Two-sided bounds for a Dirac particle in an inverse power

In the continuum in three dimensions (ħ = c = 1, unit mass), the radial Dirac equations are G′ + κG/r = (1 + E − V)F and F′ − κF/r = (1 − E + V)G, with V = −0.2/r^(3/4). Bound the lowest level above −1 for κ = −1 (1s1/2), κ = −2 (2p3/2) and κ = 1 (2p1/2). Errors are relative to the binding energy 1 − E.

Bounds are rounded outwards (lower ones down, upper ones up). Errors come from the printed numbers.

Eliminating F shows that Q = ∫[(G′ + κG/r)²/(1 + E − V) + (1 − E + V)G²] dr vanishes on an eigenfunction. Its denominator is positive for E > −1, as V ≤ 0. Completing the square with any guess y(r) for −F/G gives Q ≥ ∫(1 + y²)(L − E)G² dr, where L = V + (1 − y² + y′ − 2κy/r)/(1 + y²). So E ≥ inf L. Since Q falls as E rises, any G with Q < 0 at a trial energy under 1 puts a level below it (Talman's minimax). Averages are taken in G². From a simple start, and with coefficients from convex optimization, each step adds the term that does best and can be rounded and proved in interval arithmetic, with near ties going to the shorter formula. A few of the others, picked by rank, are compared with it, using unrounded and uncertified optima. The tables give L at a few radii, the lower bound's error, and the time to round and prove it. Errors are measured from the middle of a validated node count's interval.

Take κ = −1 (1s1/2).
1. With y = 0.11, L = V + (0.9879 + 0.22/r)/1.0121 ≥ 0.9596, tightest at r ≈ 4.4.
2. Adding 1/(2 + r) removes 91% of the error. That gain would be 97% as large with r/(5 + r) and 53% with r e^(−r). With y = 0.122 − 0.1209/(2 + r), y′ + 2y/r = 0.244/r − 0.1209(4 + r)/(r(2 + r)²) and L ≥ 0.96233, tightest at r ≈ 0.87 and 6.0.
3. Adding e^(−0.5r) removes 81% of the error. That gain would be 99% as large with r/(25 + r²) and 22% with 1/(1 + r). With y = 0.1265 − 0.1616/(2 + r) + 0.0153e^(−0.5r), y′ + 2y/r = 0.253/r − 0.1616(4 + r)/(r(2 + r)²) + 0.00765(4/r − 1)e^(−0.5r) and L ≥ 0.962552, tightest at r ≈ 3.2 and 9.0.
A node count gives 0.9626046 < E < 0.9626047.
step | L(1) | L(3.1) | L(6.1) | L(11) | L(20) | error | time
1 | 0.9935 | 0.9606 | 0.9602 | 0.9627 | 0.9658 | 8.0% | 20 ms
2 | 0.96240 | 0.96267 | 0.96233 | 0.96274 | 0.96381 | 0.73% | 0.1 s
3 | 0.962631 | 0.962553 | 0.962568 | 0.962568 | 0.962932 | 0.14% | 0.2 s
G = r e^(−0.21r) has ⟨V⟩ ≈ −0.0591110 and ⟨0.21²/(1.96271 − V)⟩ ≈ 0.0218186, whose sum is below −0.03729, so E ≤ 0.96271 (0.28%). G = r^1.06 e^(−0.227r) has ⟨V⟩ ≈ −0.06015338 and ⟨(0.06/r − 0.227)²/(1.962631 − V)⟩ ≈ 0.02278423, whose sum is below −0.037369, so E ≤ 0.962631 (0.070%). The Schrödinger equation gives about 0.962805, rest mass included, which these bounds exclude even without the node count.

Take κ = −2 (2p3/2).
1. With y = 0.073, L = V + (0.994671 + 0.292/r)/1.005329 ≥ 0.98251, tightest at r ≈ 14.
2. Adding 1/(10 + r) removes 97% of the error. That gain would be 94% as large with e^(−0.1r). With y = 0.0853 − 0.3556/(10 + r), y′ + 4y/r = 0.3412/r − 0.3556(40 + 3r)/(r(10 + r)²) and L ≥ 0.983124, tightest at r ≈ 8.3 and 22.
3. Adding e^(−0.5r) removes 76% of the error. That gain would be 69% as large with r/√(4 + r²). With y = 0.0853 − 0.3588/(10 + r) − 0.00958e^(−0.5r), y′ + 4y/r = 0.3412/r − 0.3588(40 + 3r)/(r(10 + r)²) + 0.00479(r − 8)e^(−0.5r)/r and L ≥ 0.9831388, tightest at r ≈ 8.6 and 21.
A node count gives 0.98314356 < E < 0.98314357.
step | L(5) | L(9.9) | L(16) | L(25) | L(40) | error | time
1 | 0.98767 | 0.98290 | 0.98255 | 0.98313 | 0.98409 | 3.8% | 20 ms
2 | 0.983290 | 0.983128 | 0.983130 | 0.983126 | 0.983186 | 0.12% | 0.1 s
3 | 0.9831479 | 0.9831397 | 0.9831414 | 0.9831418 | 0.9832007 | 0.028% | 0.2 s
G = r² e^(−0.14r) has ⟨V⟩ ≈ −0.02657567 and ⟨0.14²/(1.983178 − V)⟩ ≈ 0.00975271, whose sum is below −0.016822, so E ≤ 0.983178 (0.20%). G = r^2.18 e^(−0.156r) has ⟨V⟩ ≈ −0.027072654 and ⟨(0.18/r − 0.156)²/(1.9831465 − V)⟩ ≈ 0.010219076, whose sum is below −0.0168535, so E ≤ 0.9831465 (0.017%).

Take κ = 1 (2p1/2).
1. With y = −0.1, L = V + (0.99 + 0.2/r)/1.01 ≥ 0.9584, tightest at r ≈ 3.0.
2. Adding 1/(0.5 + r) removes 99.5% of the error. That gain would be 96% as large with r/(2 + r). With y = 0.0816 − 1.68/(0.5 + r), y′ − 2y/r = −0.1632/r + 6.72(1 + 3r)/(r(1 + 2r)²) and L ≥ 0.98287, tightest at r ≈ 5.5 and 17.
3. Adding r/(4 + r²) removes 46% of the error. That gain would be 96% as large with e^(−0.2r). With y = 0.0814 − 1.94/(0.5 + r) + 0.25r/(4 + r²), y′ − 2y/r = −0.1628/r + 7.76(1 + 3r)/(r(1 + 2r)²) − 0.25(4 + 3r²)/(4 + r²)² and L ≥ 0.982924, tightest at r ≈ 16.
A node count gives 0.98298680 < E < 0.98298681.
step | L(4) | L(9.6) | L(16) | L(24) | L(40) | error | time
1 | 0.9590 | 0.9642 | 0.9676 | 0.9700 | 0.9726 | 145% | 10 ms
2 | 0.98331 | 0.98295 | 0.98288 | 0.98293 | 0.98323 | 0.69% | 0.1 s
3 | 0.982972 | 0.982981 | 0.982925 | 0.983000 | 0.983316 | 0.37% | 0.2 s
G = r² e^(−0.15r) has ⟨V⟩ ≈ −0.02798702 and ⟨(3/r − 0.15)²/(1.983017 − V)⟩ ≈ 0.01100340, whose sum is below −0.016983, so E ≤ 0.983017 (0.18%). G = r^2.13 e^(−0.155r) has ⟨V⟩ ≈ −0.027401059 and ⟨(3.13/r − 0.155)²/(1.9829911 − V)⟩ ≈ 0.010392128, whose sum is below −0.0170089, so E ≤ 0.9829911 (0.025%).

Without the node counts, the best bounds above put E(−2) − E(−1) between 0.020507 and 0.020595, and E(1) − E(−2) between −0.000223 and −0.000147, which fixes the sign of this spin–orbit splitting.